Two-electron density-matrix bounds for quartet TcH₂ with H1–Tc–H2 at 75°, (9e, 8o)

The model geometry, chosen for the quartet, is C2v, with these bond lengths in Å: each Tc–H 1.63. Angle: H1–Tc–H2 98°. From there the angle H1–Tc–H2 is set to 75°. H is the Coulomb Hamiltonian of 9 electrons in the 8 natural orbitals of a ⁴B₂ CASSCF/def2-SVP (core potential on Tc) solution, with 4 inner orbitals (2 a₁, 1 b₁, 1 b₂) kept full. This finite model is defined by its integrals in double precision, and its lower bounds say nothing about the continuum.

Orbitals (C2v labels; main atomic weights):
1 (a₁): on Tc; Tc 4d 85%, Tc 5s 9%
2 (a₁): σ(Tc–H); H 1s 69%, Tc 4d 19%
3 (b₂): σ(Tc–H); Tc 4d 50%, H 1s 49%
4 (a₂), 5 (b₁): Tc 4d
6 (a₁): on Tc; Tc 4d 86%, Tc 5s 12%
7 (b₂): σ*(Tc–H); H 1s 50%, Tc 4d 48%
8 (a₁): σ*(Tc–H); Tc 5s 59%, H 1s 23%

The determinant Φ with occupations |22211100⟩ and unpaired spins up lies at −81.1300 hartree. E is H's lowest quartet eigenvalue, in millihartree (mEh) from there, and −E will be called the correlation energy. How closely does each positivity condition bound E, and what does it forbid?

Energy bounds are rounded outwards (lower ones down, upper ones up). The gaps and percentages that follow come from the printed numbers, and are rounded down where marked ≥.

⟨H⟩ is linear in the one- and two-electron density matrices (the moments), so its minimum under conditions that every state obeys is a lower bound, here certified in interval arithmetic. The minimizing moments are called the optimum. With annihilators a, occupations n = a†a and their total N, ⟨B†B⟩ ≥ 0 for any linear combination B of monomials aa (D), a†a† (Q) or a†a (G). For aaa (T1) or a†aa (T2), the three-electron terms cancel in ⟨B†B + BB†⟩ ≥ 0. With S_z = S = 3/2, the sum rules are ⟨X(N↑ − 6)⟩ = ⟨X(N↓ − 3)⟩ = ⟨XS₊⟩ = 0 for X = 1 or a†a. They fix 15 ↑↑, 18 ↑↓ and 3 ↓↓ electron pairs, and 1, 10 and 10 hole pairs. The 840 distinct moments fill blocks of these sizes.
operators | A₁ | A₂ | B₁ | B₂
D, Q, ΔS_z = 0 | 22 | 12 | 12 | 18
D, Q, ΔS_z = ±1 | 7 | 6 | 6 | 9
G, ΔS_z = 0 | 44 | 24 | 24 | 36
G, ΔS_z = ±1 | 22 | 12 | 12 | 18
T1, ΔS_z = ±1/2 | 58 | 52 | 52 | 62
T1, ΔS_z = ±3/2 | 10 | 15 | 15 | 16
T2, ΔS_z = ±1/2 | 206 | 164 | 164 | 202
T2, ΔS_z = ±3/2 | 58 | 52 | 52 | 62

H couples Φ by V = 138 mEh to a function with occupations |21111111⟩ that lies Δ = 1078 above it, so those two alone reach about Δ/2 − √(V² + Δ²/4) = −17. Full CI (336 ⁴B₂ functions) gives a state Ψ with the leading weights |22211100⟩ 0.928, |21111111⟩ 0.020, |22011120⟩ 0.017, |22111110⟩ 0.013, |21211101⟩ 0.0042, |20211120⟩ 0.0042 and occupations 1.992, 1.957, 1.923, 1.003, 1.002, 1.001, 0.080, 0.042. Ψ proves E ≤ −56.8392 and is numerically exact, so a lower bound's gap to that is its own slack. Among cheaper upper bounds, CISD (90 functions) gives −54.90, CISDT (224 functions) gives −55.81 and CISDTQ (313 functions) gives −56.8339, with excitations counted by orbital occupations.

In the ladder, Pauli caps each spin orbital at one electron. An eigenvalue is the least value of a condition's mean square over B with coefficients of norm 1, and the last column has those below −10⁻⁵ of the next two conditions, at each optimum.
conditions | E ≥ | gap | gap over −E | seconds | eigenvalues
D | −2621 | 2564.1608 | 4511% | 0.4 | Q −2.6, G −14
D+Pauli | −1812 | 1755.1608 | 3088% | 0.4 | Q −1.0, G −4.6
DQ | −183.0 | 126.1608 | 222% | 0.5 | G −0.75, T1 −0.26
DG | −66.60 | 9.7608 | 17% | 0.7 | Q −0.028, T1 −0.028
DQG | −62.08 | 5.2408 | 9.2% | 0.8 | T1 −0.0090, T2 −0.015
DQG+T1 | −58.789 | 1.9498 | 3.4% | 1.5 | T2 −0.0052
DQG+T2 | −57.0080 | 0.1688 | 0.30% | 15 | T1 −0.00034
DQG+T1+T2 | −56.9938 | 0.1546 | 0.27% | 18 | –

D alone lets orbital 3 [σ(Tc–H)] hold 3.57 electrons, and Pauli closes 32% of the D gap.

The D+Pauli optimum violates Q, for example on orbitals 2, 3 [σ(Tc–H)] and 4, 5 [Tc 4d]. Take B₁ = a†₂↓a†₄↑ and B₂ = a†₃↓a†₅↑.
rounded mean of | Ψ | D+Pauli
B₁†B₁ = (1−n₂↓)(1−n₄↑) = 1 − n₂↓ − n₄↑ + n₂↓n₄↑ | 0.000 | 1.115
B₂†B₂ = (1−n₃↓)(1−n₅↑) = 1 − n₃↓ − n₅↑ + n₃↓n₅↑ | 0.002 | 0.893
B₁†B₂ = a₄↑a₂↓a†₃↓a†₅↑ = a†₃↓a†₅↑a₄↑a₂↓ | 0.000 | 1.913
In the last column the cross term's size exceeds the Cauchy–Schwarz limit √(1.115×0.893) = 0.998. For B = B₁ − B₂, ⟨B†B⟩ = 1.115 + 0.893 − 2×1.913 = −1.818, against 0.002 in Ψ. In all, Q closes 93% of the D+Pauli gap. Imposing this 2×2 block alone gives E ≥ −1790, or 1.4% of the gain from Q. All of Q on these 4 orbitals gives E ≥ −1602, or 13% of that gain.

The DQ optimum violates G, for example on orbitals 2, 3 [σ(Tc–H)] and 4, 5 [Tc 4d]. Take B₁ = a†₄↓a₅↓ and B₂ = a†₃↓a₂↓.
rounded mean of | Ψ | DQ
B₁†B₁ = (1−n₄↓)n₅↓ = n₅↓ − n₄↓n₅↓ | 0.002 | 0.169
B₂†B₂ = n₂↓(1−n₃↓) = n₂↓ − n₂↓n₃↓ | 0.041 | 0.037
B₁†B₂ = a†₅↓a₄↓a†₃↓a₂↓ = a†₃↓a†₅↓a₄↓a₂↓ | 0.000 | 0.218
In the last column the cross term's size exceeds the Cauchy–Schwarz limit √(0.169×0.037) = 0.079. For B = B₁ − B₂, ⟨B†B⟩ = 0.169 + 0.037 − 2×0.218 = −0.230, against 0.043 in Ψ. In all, G closes 96% of the DQ gap. Imposing this 2×2 block alone gains next to nothing. All of G on these 4 orbitals gives E ≥ −174.5, or 7.0% of the gain from G.

The DG optimum violates Q, for example on orbitals 2, 3 [σ(Tc–H)] and 7, 8 [σ*(Tc–H)]. Take B₁ = a†₂↑a†₈↑ and B₂ = a†₃↑a†₇↑.
rounded mean of | Ψ | DG
B₁†B₁ = (1−n₂↑)(1−n₈↑) = 1 − n₂↑ − n₈↑ + n₂↑n₈↑ | 0.009 | 0.003
B₂†B₂ = (1−n₃↑)(1−n₇↑) = 1 − n₃↑ − n₇↑ + n₃↑n₇↑ | 0.006 | −0.001
B₁†B₂ = a₈↑a₂↑a†₃↑a†₇↑ = a†₃↑a†₇↑a₈↑a₂↑ | −0.007 | −0.007
The last column's −0.001 for B₂ is already impossible, and the cross term makes it worse. For B = B₁ + B₂, ⟨B†B⟩ = 0.003 − 0.001 − 2×0.007 = −0.012, against 0.001 in Ψ. In all, Q closes 46% of the DG gap. Imposing this 2×2 block alone gives E ≥ −66.43, or 3.8% of the gain from Q. All of Q on these 4 orbitals gives E ≥ −64.80, or 40% of that gain.

The DQG optimum violates T1, for example on orbitals 2, 3 [σ(Tc–H)] and 8 [σ*(Tc–H)]. Take B₁ = a₈↑a₃↓a₃↑ and B₂ = a₈↑a₂↓a₂↑ (braces are anticommutators).
rounded mean of | Ψ | DQG
{B₁†, B₁} = n₃↑n₃↓n₈↑ + (1−n₃↑)(1−n₃↓)(1−n₈↑) = 1 − n₃↑ − n₃↓ − n₈↑ + n₃↑n₃↓ + n₃↑n₈↑ + n₃↓n₈↑ | 0.0256 | 0.0245
{B₂†, B₂} = n₂↑n₂↓n₈↑ + (1−n₂↑)(1−n₂↓)(1−n₈↑) | 0.0087 | 0.0013
{B₁†, B₂} = [n₈↑ + (1−n₈↑)]a†₃↑a†₃↓a₂↓a₂↑ = a†₃↑a†₃↓a₂↓a₂↑ | 0.0113 | 0.0116
In the last column the cross term's size exceeds the Cauchy–Schwarz limit √(0.0245×0.0013) = 0.0056. For B = B₁ − 2B₂, ⟨B†B + BB†⟩ = 0.0245 + 4×0.0013 − 4×0.0116 = −0.0167, against 0.0152 in Ψ. In all, T1 closes 63% of the DQG gap. Imposing this 2×2 block alone gives E ≥ −62.00, or 2.4% of the gain from T1. All of T1 on these 3 orbitals gives E ≥ −61.98, or 3.0% of that gain.

The DQG optimum violates T2, for example on orbitals 1 [on Tc], 3 [σ(Tc–H)], 6 [on Tc] and 7 [σ*(Tc–H)]. Take B₁ = a†₆↓a₇↑a₃↓ and B₂ = a†₁↓a₇↑a₃↓.
rounded mean of | Ψ | DQG
{B₁†, B₁} = n₃↓(1−n₆↓)n₇↑ + (1−n₃↓)n₆↓(1−n₇↑) = n₆↓ − n₃↓n₆↓ + n₃↓n₇↑ − n₆↓n₇↑ | 0.0162 | 0.0136
{B₂†, B₂} = (1−n₁↓)n₃↓n₇↑ + n₁↓(1−n₃↓)(1−n₇↑) | 0.0139 | 0.0047
{B₁†, B₂} = −[n₃↓n₇↑ − (1−n₃↓)(1−n₇↑)]a†₁↓a₆↓ = (1 − n₃↓ − n₇↑)a†₁↓a₆↓ | 0.0029 | 0.0110
In the last column the cross term's size exceeds the Cauchy–Schwarz limit √(0.0136×0.0047) = 0.0080. For B = B₁ − B₂, ⟨B†B + BB†⟩ = 0.0136 + 0.0047 − 2×0.0110 = −0.0037, against 0.0243 in Ψ. In all, T2 closes 97% of the DQG gap. Imposing this 2×2 block alone gains next to nothing. All of T2 on these 4 orbitals gives E ≥ −62.01, or 1.4% of the gain from T2.

The DQG+T1 optimum violates T2, for example on orbitals 1 [on Tc], 4, 5 [Tc 4d] and 7 [σ*(Tc–H)]. Take B₁ = a†₇↑a₄↑a₁↓ and B₂ = a†₅↑a₄↓a₄↑.
rounded mean of | Ψ | DQG+T1
{B₁†, B₁} = n₁↓n₄↑(1−n₇↑) + (1−n₁↓)(1−n₄↑)n₇↑ = n₇↑ + n₁↓n₄↑ − n₁↓n₇↑ − n₄↑n₇↑ | 0.95161 | 0.94199
{B₂†, B₂} = n₄↑n₄↓(1−n₅↑) + (1−n₄↑)(1−n₄↓)n₅↑ | 0.00087 | 0.00065
{B₁†, B₂} = [n₄↑ + (1−n₄↑)]a†₁↓a†₅↑a₇↑a₄↓ = a†₁↓a†₅↑a₇↑a₄↓ | 0.02600 | 0.02808
In the last column the cross term's size exceeds the Cauchy–Schwarz limit √(0.94199×0.00065) = 0.02474. For B = B₁ − 26B₂, ⟨B†B + BB†⟩ = 0.94199 + 676×0.00065 − 52×0.02808 = −0.07877, against 0.18773 in Ψ. In all, T2 closes 92% of the DQG+T1 gap. Imposing this 2×2 block alone gives E ≥ −58.786, or 0.2% of the gain from T2. All of T2 on these 4 orbitals gives E ≥ −58.785, or 0.2% of that gain.

The optima's moments, here and above, are uncertified. In this selection, n with no arrow counts both spins, and S is an orbital's spin.
rounded mean of | Ψ | DQG+T1+T2 | DQG+T1 | DQG | DQ
n₁ | 1.992 | 1.990 | 1.975 | 1.960 | 1.608
n₂ | 1.957 | 1.957 | 1.955 | 1.952 | 1.710
n₃ | 1.923 | 1.922 | 1.920 | 1.918 | 1.750
n₄ | 1.003 | 1.004 | 1.007 | 1.011 | 1.128
n₅ | 1.002 | 1.002 | 1.006 | 1.009 | 1.147
n₆ | 1.001 | 1.002 | 1.008 | 1.011 | 1.128
n₇ | 0.080 | 0.081 | 0.086 | 0.090 | 0.250
n₈ | 0.042 | 0.042 | 0.043 | 0.049 | 0.278
a†₇↑a†₇↓a₃↓a₃↑ | −0.128 | −0.128 | −0.133 | −0.138 | −0.333
a†₈↑a†₈↓a₂↓a₂↑ | −0.064 | −0.064 | −0.067 | −0.078 | −0.163
a†₇↑a†₇↓a₂↓a₂↑ | −0.063 | −0.063 | −0.062 | −0.064 | −0.058
S₄·S₅ | 0.249 | 0.249 | 0.248 | 0.246 | 0.170
S₄·S₆ | 0.248 | 0.248 | 0.246 | 0.244 | 0.166

So −56.9938 ≤ E ≤ −56.8392. CISD provably holds at least 54.90/62.08 ≥ 88.4% of the correlation energy by DQG, and 54.90/56.9938 ≥ 96.3% by DQG+T1+T2.